An electron in an orthorhombic nanocrystal with 10 facets

In nm, the crystal is cut out by z ≤ 3, x + z ≤ 5 and y + z ≤ 4, with their images under all sign changes. Bound the lowest eigenvalue λ of the continuum −∇² with hard walls, and the confinement energy 38.1λ/m meV for an effective mass of m = 0.2 electron masses.

Bounds are rounded outwards (lower ones down, upper ones up). Gaps, percentages and energies in meV come from the printed bounds.

facet | copies | corners | area | distance from (0, 0, 0) | copies×area/distance
z = 3 | 2 | (−2, −1, 3), (2, −1, 3), (2, 1, 3), (−2, 1, 3) | 8 | 3 | 16/3
x + z = 5 | 4 | (5, −4, 0), (5, 4, 0), (2, 1, 3), (2, −1, 3) | 15√2 | 5√2/2 | 24
y + z = 4 | 4 | (−5, 4, 0), (−2, 1, 3), (2, 1, 3), (5, 4, 0) | 21√2 | 2√2 | 42

The volume is 16 + 100 + 112 = 228, and a ball of that volume has a lower level (Faber–Krahn), so λ ≥ 0.6871. A trial state that is constant on scaled copies of the surface gives λ ≤ π²Σ(area/distance)/(3×volume) ≈ π²×71.333/(3×228.00), at most 1.030.

The section at height z or −z has the area S = 80 − 36z + 4z² for 0 ≤ z ≤ 3. By Faber–Krahn in the plane it costs at least V = (2.4048255…)²π/S, so the lowest level of −f″ + Vf is a lower bound. With each slab's least V, integrate −f″ + Vf = 0.638f downwards from f(3) = 0:

down to z | largest S | V ≥ | −f′/f
2.8 | 10.56 | 1.72 | 5.07
2.6 | 13.44 | 1.35 | 2.60
2.4 | 16.64 | 1.09 | 1.77
2.2 | 20.16 | 0.901 | 1.35
2 | 24.00 | 0.757 | 1.08
1.8 | 28.16 | 0.645 | 0.890
1.6 | 32.64 | 0.556 | 0.742
1.4 | 37.44 | 0.485 | 0.619
1.2 | 42.56 | 0.426 | 0.513
1 | 48.00 | 0.378 | 0.418
0.8 | 53.76 | 0.337 | 0.330
0.6 | 59.84 | 0.303 | 0.246
0.4 | 66.24 | 0.274 | 0.165
0.2 | 72.96 | 0.249 | 0.084
0 | 80.00 | 0.227 | 0.0010

With no node and f still growing at the middle, λ ≥ 0.638. Among states even under x → −x, y → −y and z → −z, Liu's Crouzeix–Raviart bound (9213 faces) puts the first two levels above 0.771 and 1.81. Given the second, Lehmann–Goerisch turns each Ritz upper bound into a lower one, here with polynomials on 49 tetrahedra:

degree | functions | lower | upper | gap/upper | time
2 | 63 | 0.802 | 0.833 | 3.7% | 20 ms
3 | 214 | 0.81519 | 0.81588 | 0.085% | 40 ms
4 | 510 | 0.81546 | 0.81560 | 0.017% | 80 ms
6 | 1733 | 0.815526 | 0.815544 | 0.0022% | 0.5 s

With 0.815526 ≤ λ ≤ 0.815544, the energy is 155.357 to 155.362 meV, of which Faber–Krahn proves 84% and the slices 78%. The lowest level that is odd under x → −x lies in [1.32096, 1.32118], by the same method, so it is 96.281 to 96.328 meV higher. The lowest level that is odd under y → −y lies in [1.70097, 1.70133], by the same method, so it is 168.67 to 168.75 meV higher. The lowest level that is odd under z → −z lies in [1.9133, 1.9146], by the same method, so it is 209.12 to 209.38 meV higher.